Density-matrix bounds for hydroxydiazene (HNNOH) as it twists about N1–N2, (6e, 6o)

The model geometry is planar Cs, with these bond lengths in Å: N1–N2 1.23; N2–O 1.33; N1–H1 1.02; O–H2 0.98. Angles: O–N2–N1 113°, H1–N1–N2 107°, H2–O–N2 107°. Dihedrals: O–N2–N1–H1 180°, H2–O–N2–N1 0°. From there the two halves turn rigidly about N1–N2, until the dihedral H1–N1–N2–O is θ = 0°, 30°, 60°, 90°, 120°, 150° and 180°. At each point H is the Coulomb Hamiltonian of 6 electrons in the 6 natural orbitals of a singlet CASSCF/cc-pVDZ solution, with 9 inner orbitals kept full. This finite model is defined by its integrals in double precision, and its lower bounds say nothing about the continuum.

Orbitals at 180° (main atomic weights):
1: σ(N1–N2, O–H2); O 2p 46%, H2 1s 18%, N2 2p 15%
2: σ(N1–N2); N1 2p 32%, N2 2p 31%, O 2p 18%
3: π(N1–N2); N1 2p 55%, N2 2p 43%
4: π*(N1–N2); N2 2p 50%, N1 2p 45%
5: σ*(N1–N2); N1 2p 34%, N2 2p 28%, N2 2s 16%
6: σ*(O–H2); H2 1s 55%, O 2p 22%

E(θ) is H's lowest singlet eigenvalue, in millihartree (mEh) from −184.845 hartree. The correlation energy will mean its depth below the restricted Hartree–Fock solution of H that is reached from Φ, the closed-shell determinant of these orbitals with most weight in that state. How do the lower bounds hold up along this path, and do MP2 or coupled cluster fall below them?

Energy bounds are rounded outwards (lower ones down, upper ones up), and MP2, CCSD and CCSD(T) energies towards E. The bounds' gaps, and the percentages that follow, come from the printed numbers.

⟨H⟩ is linear in the one- and two-electron density matrices (the moments), so its minimum under conditions that every state obeys is a lower bound, here certified in interval arithmetic. The minimizing moments are called the optimum. With annihilators a, occupations n = a†a and their total N, ⟨B†B⟩ ≥ 0 for any linear combination B of monomials aa (D), a†a† (Q) or a†a (G). For aaa (T1) or a†aa (T2), the three-electron terms cancel in ⟨B†B + BB†⟩ ≥ 0. The moments are spin-invariant, and obey the sum rules ⟨X(N − 6)⟩ = ⟨XS_z⟩ = 0 for X = 1 or a†a.

Full CI gives the trial state Ψ, which is numerically exact, so the gaps below are the lower bounds' own slack.
θ | natural occupations | weight of Φ | correlation energy | E ≤
0° | 1.98 1.98 1.92 0.08 0.02 0.02 | 0.94 | 102 | −82.669
30° | 1.98 1.98 1.92 0.08 0.02 0.02 | 0.94 | 102 | −70.970
60° | 1.98 1.98 1.90 0.10 0.02 0.02 | 0.93 | 103 | −33.687
90° | 1.98 1.98 1.92 0.08 0.02 0.02 | 0.94 | 93.1 | 10.476
120° | 1.98 1.98 1.91 0.09 0.02 0.02 | 0.93 | 102 | −40.017
150° | 1.98 1.98 1.92 0.08 0.02 0.02 | 0.94 | 101 | −85.013
180° | 1.98 1.98 1.92 0.08 0.02 0.02 | 0.94 | 101 | −101.248

Lower bounds, with each gap as a share of the correlation energy:
θ | DQ | DQG | DQG+T1 | DQG+T1+T2
0° | −308 (221%) | −85.08 (2.4%) | −83.720 (1.0%) | −82.772 (0.10%)
30° | −294 (219%) | −73.47 (2.5%) | −72.015 (1.0%) | −71.071 (0.099%)
60° | −252 (212%) | −36.46 (2.7%) | −34.720 (1.0%) | −33.782 (0.092%)
90° | −188.6 (214%) | 7.85 (2.8%) | 9.573 (0.97%) | 10.408 (0.073%)
120° | −256 (212%) | −42.77 (2.7%) | −41.064 (1.0%) | −40.106 (0.087%)
150° | −304 (217%) | −87.48 (2.4%) | −86.078 (1.1%) | −85.106 (0.092%)
180° | −321 (218%) | −103.63 (2.4%) | −102.314 (1.1%) | −101.342 (0.093%)
mean seconds | 0.1 | 0.2 | 0.4 | 2.5

Next is the DQG optimum, uncertified. An eigenvalue is the least value of a condition's mean square over B with coefficients of norm 1 (– if above −10⁻⁵).
θ | DQG gap | largest difference from Ψ's occupations | T1 eigenvalue | T2 eigenvalue | gap closed by T1
0° | 2.411 | 0.0061 | −0.0083 | −0.015 | 56%
30° | 2.50 | 0.0064 | −0.0074 | −0.013 | 58%
60° | 2.773 | 0.0073 | −0.0064 | −0.012 | 63%
90° | 2.626 | 0.0051 | −0.0076 | −0.014 | 66%
120° | 2.753 | 0.0072 | −0.0062 | −0.012 | 62%
150° | 2.467 | 0.0062 | −0.0078 | −0.014 | 57%
180° | 2.382 | 0.0059 | −0.0081 | −0.014 | 55%

At 60°, where the DQG gap is largest in mEh, Ψ has the leading weights |222000⟩ 0.932, |220200⟩ 0.041, |112011⟩ 0.0068 (digits are occupations of that point's natural orbitals, in order). The DQG optimum violates T1, for example on orbitals 3 [π(N1–N2)], 4 [π*(N1–N2)] and 5, 6 [σ*(N1–N2, O–H2)]. Take B₁ = a₆↑a₄↓a₄↑, B₂ = a₅↑a₄↓a₄↑, B₃ = a₅↑a₃↓a₃↑ and B₄ = a₆↑a₃↓a₃↑, with {B₁†, B₃} = {B₂†, B₄} = 0 (braces are anticommutators).
rounded mean of | Ψ | DQG
{B₁†, B₁} = n₄↑n₄↓n₆↑ + (1−n₄↑)(1−n₄↓)(1−n₆↑) = 1 − n₄↑ − n₄↓ − n₆↑ + n₄↑n₄↓ + n₄↑n₆↑ + n₄↓n₆↑ | 0.9397 | 0.9452
{B₂†, B₂} = n₄↑n₄↓n₅↑ + (1−n₄↑)(1−n₄↓)(1−n₅↑) | 0.9394 | 0.9439
{B₃†, B₃} = n₃↑n₃↓n₅↑ + (1−n₃↑)(1−n₃↓)(1−n₅↑) | 0.0490 | 0.0459
{B₄†, B₄} = n₃↑n₃↓n₆↑ + (1−n₃↑)(1−n₃↓)(1−n₆↑) | 0.0487 | 0.0444
{B₁†, B₂} = [n₄↑n₄↓ − (1−n₄↑)(1−n₄↓)]a†₆↑a₅↑ = −(1 − n₄↑ − n₄↓)a†₆↑a₅↑ | −0.0028 | 0.0052
{B₁†, B₄} = [n₆↑ + (1−n₆↑)]a†₄↑a†₄↓a₃↓a₃↑ = a†₄↑a†₄↓a₃↓a₃↑ | −0.1989 | −0.2070
{B₂†, B₃} = [n₅↑ + (1−n₅↑)]a†₄↑a†₄↓a₃↓a₃↑ = a†₄↑a†₄↓a₃↓a₃↑ | −0.1989 | −0.2070
{B₃†, B₄} = [n₃↑n₃↓ − (1−n₃↑)(1−n₃↓)]a†₅↑a₆↑ = −(1 − n₃↑ − n₃↓)a†₅↑a₆↑ | 0.0030 | −0.0049
For B = B₁ + B₂ + 4B₃ + 5B₄, the last column gives ⟨B†B + BB†⟩ = 0.9452 + 0.9439 + 16×0.0459 + 25×0.0444 + 2×0.0052 − 10×0.2070 − 8×0.2070 − 40×0.0049 = −0.1781, against 0.4148 in Ψ. Alone, this 4×4 block gains next to nothing.

That optimum also violates T2, for example on orbitals 1 [σ(N1–N2, O–H2)], 2 [mixed], 3 [π(N1–N2)] and 4 [π*(N1–N2)]. Take B₁ = a†₁↓a₄↓a₄↑, B₂ = a†₂↓a₄↓a₄↑, B₃ = a†₁↓a₃↓a₃↑ and B₄ = a†₂↓a₃↓a₃↑, with {B₁†, B₄} = {B₂†, B₃} = 0.
rounded mean of | Ψ | DQG
{B₁†, B₁} = (1−n₁↓)n₄↑n₄↓ + n₁↓(1−n₄↑)(1−n₄↓) = n₁↓ − n₁↓n₄↑ − n₁↓n₄↓ + n₄↑n₄↓ | 0.9405 | 0.9445
{B₂†, B₂} = (1−n₂↓)n₄↑n₄↓ + n₂↓(1−n₄↑)(1−n₄↓) | 0.9391 | 0.9442
{B₃†, B₃} = (1−n₁↓)n₃↑n₃↓ + n₁↓(1−n₃↑)(1−n₃↓) | 0.0483 | 0.0456
{B₄†, B₄} = (1−n₂↓)n₃↑n₃↓ + n₂↓(1−n₃↑)(1−n₃↓) | 0.0497 | 0.0452
{B₁†, B₂} = −[n₄↑n₄↓ − (1−n₄↑)(1−n₄↓)]a†₂↓a₁↓ = (1 − n₄↑ − n₄↓)a†₂↓a₁↓ | 0.0029 | −0.0052
{B₁†, B₃} = [(1−n₁↓) + n₁↓]a†₄↑a†₄↓a₃↓a₃↑ = a†₄↑a†₄↓a₃↓a₃↑ | −0.1989 | −0.2070
{B₂†, B₄} = [(1−n₂↓) + n₂↓]a†₄↑a†₄↓a₃↓a₃↑ = a†₄↑a†₄↓a₃↓a₃↑ | −0.1989 | −0.2070
{B₃†, B₄} = −[n₃↑n₃↓ − (1−n₃↑)(1−n₃↓)]a†₂↓a₁↓ = (1 − n₃↑ − n₃↓)a†₂↓a₁↓ | −0.0028 | 0.0050
For B = B₁ − B₂ + 4B₃ − 4B₄, the last column gives ⟨B†B + BB†⟩ = 0.9445 + 0.9442 + 16×0.0456 + 16×0.0452 + 2×0.0052 − 8×0.2070 − 8×0.2070 − 32×0.0050 = −0.1201, against 0.3490 in Ψ. Alone, this 4×4 block gains next to nothing.

At 90°, Ψ has the leading weights |222000⟩ 0.942, |220200⟩ 0.033, |121101⟩ 0.0059. The DQG optimum violates T1, for example on orbitals 3 [π(N1–N2)], 4 [π*(N1–N2, N2–O)] and 5 [σ*(O–H2)]. Take B₁ = a₅↑a₄↓a₄↑ and B₂ = a₅↑a₃↓a₃↑.
rounded mean of | Ψ | DQG
{B₁†, B₁} = n₄↑n₄↓n₅↑ + (1−n₄↑)(1−n₄↓)(1−n₅↑) = 1 − n₄↑ − n₄↓ − n₅↑ + n₄↑n₄↓ + n₄↑n₅↑ + n₄↓n₅↑ | 0.946 | 0.962
{B₂†, B₂} = n₃↑n₃↓n₅↑ + (1−n₃↑)(1−n₃↓)(1−n₅↑) | 0.043 | 0.029
{B₁†, B₂} = [n₅↑ + (1−n₅↑)]a†₄↑a†₄↓a₃↓a₃↑ = a†₄↑a†₄↓a₃↓a₃↑ | −0.179 | −0.186
In the last column the cross term's size exceeds the Cauchy–Schwarz limit √(0.962×0.029) = 0.167. For B = B₁ + 5B₂, ⟨B†B + BB†⟩ = 0.962 + 25×0.029 − 10×0.186 = −0.173, against 0.231 in Ψ. Alone, this 2×2 block gives E ≥ 7.88, closing 1.1% of the gap.

At 180°, Ψ has the leading weights |222000⟩ 0.940, |220200⟩ 0.032, |211110⟩ 0.0078. The DQG optimum violates T1, for example on orbitals 3 [π(N1–N2)], 4 [π*(N1–N2)] and 6 [σ*(O–H2)]. Take B₁ = a₆↑a₄↓a₄↑ and B₂ = a₆↑a₃↓a₃↑.
rounded mean of | Ψ | DQG
{B₁†, B₁} = n₄↑n₄↓n₆↑ + (1−n₄↑)(1−n₄↓)(1−n₆↑) = 1 − n₄↑ − n₄↓ − n₆↑ + n₄↑n₄↓ + n₄↑n₆↑ + n₄↓n₆↑ | 0.946 | 0.959
{B₂†, B₂} = n₃↑n₃↓n₆↑ + (1−n₃↑)(1−n₃↓)(1−n₆↑) | 0.042 | 0.029
{B₁†, B₂} = [n₆↑ + (1−n₆↑)]a†₄↑a†₄↓a₃↓a₃↑ = a†₄↑a†₄↓a₃↓a₃↑ | −0.176 | −0.184
In the last column the cross term's size exceeds the Cauchy–Schwarz limit √(0.959×0.029) = 0.167. For B = B₁ + 5B₂, ⟨B†B + BB†⟩ = 0.959 + 25×0.029 − 10×0.184 = −0.156, against 0.236 in Ψ. Alone, this 2×2 block gives E ≥ −103.61, closing 0.8% of the gap.

That optimum also violates T2, for example on orbitals 3 [π(N1–N2)], 4 [π*(N1–N2)] and 6 [σ*(O–H2)]. Take B₁ = a†₆↓a₃↓a₃↑ and B₂ = a†₆↓a₄↓a₄↑.
rounded mean of | Ψ | DQG
{B₁†, B₁} = n₃↑n₃↓(1−n₆↓) + (1−n₃↑)(1−n₃↓)n₆↓ = n₆↓ + n₃↑n₃↓ − n₃↑n₆↓ − n₃↓n₆↓ | 0.946 | 0.961
{B₂†, B₂} = n₄↑n₄↓(1−n₆↓) + (1−n₄↑)(1−n₄↓)n₆↓ | 0.042 | 0.029
{B₁†, B₂} = [(1−n₆↓) + n₆↓]a†₃↑a†₃↓a₄↓a₄↑ = a†₃↑a†₃↓a₄↓a₄↑ | −0.176 | −0.184
In the last column the cross term's size exceeds the Cauchy–Schwarz limit √(0.961×0.029) = 0.167. For B = B₁ + 5B₂, ⟨B†B + BB†⟩ = 0.961 + 25×0.029 − 10×0.184 = −0.154, against 0.236 in Ψ. Alone, this 2×2 block gives E ≥ −103.61, closing 0.8% of the gap.

MP2, CCSD (iterated from the CISD amplitudes) and CCSD(T) are floating-point values for the same H, on the restricted Hartree–Fock solution that Φ relaxes to.
θ | HOMO–LUMO gap (hartree) | MP2 | CCSD | CCSD(T)
0° | 0.75 | −60.7 | −82.19 | −82.27
30° | 0.74 | −48.4 | −70.45 | −70.57
60° | 0.70 | −9.4 | −32.97 | −33.26
90° | 0.72 | 32.8 | 11.55 | 10.84
120° | 0.70 | −16.3 | −39.28 | −39.58
150° | 0.74 | −63.0 | −84.48 | −84.60
180° | 0.76 | −79.8 | −100.76 | −100.85
All the values shown lie above the upper bounds, and so above E.

One point's lower bound and another's upper bound enclose E(90°) − E(180°), which the trial energies put at 111.724.
conditions | at least | at most | width over that
DQG | 7.85 − (−101.248) = 109.098 | 10.476 − (−103.63) = 114.106 | 4.5%
DQG+T1 | 9.573 − (−101.248) = 110.821 | 10.476 − (−102.314) = 112.79 | 1.8%
DQG+T1+T2 | 10.408 − (−101.248) = 111.656 | 10.476 − (−101.342) = 111.818 | 0.15%
DQG proves that 180° is the lowest of these points in this orbital space, whereas DQ cannot rule out 0°, 30°, 60°, 90°, 120° or 150°.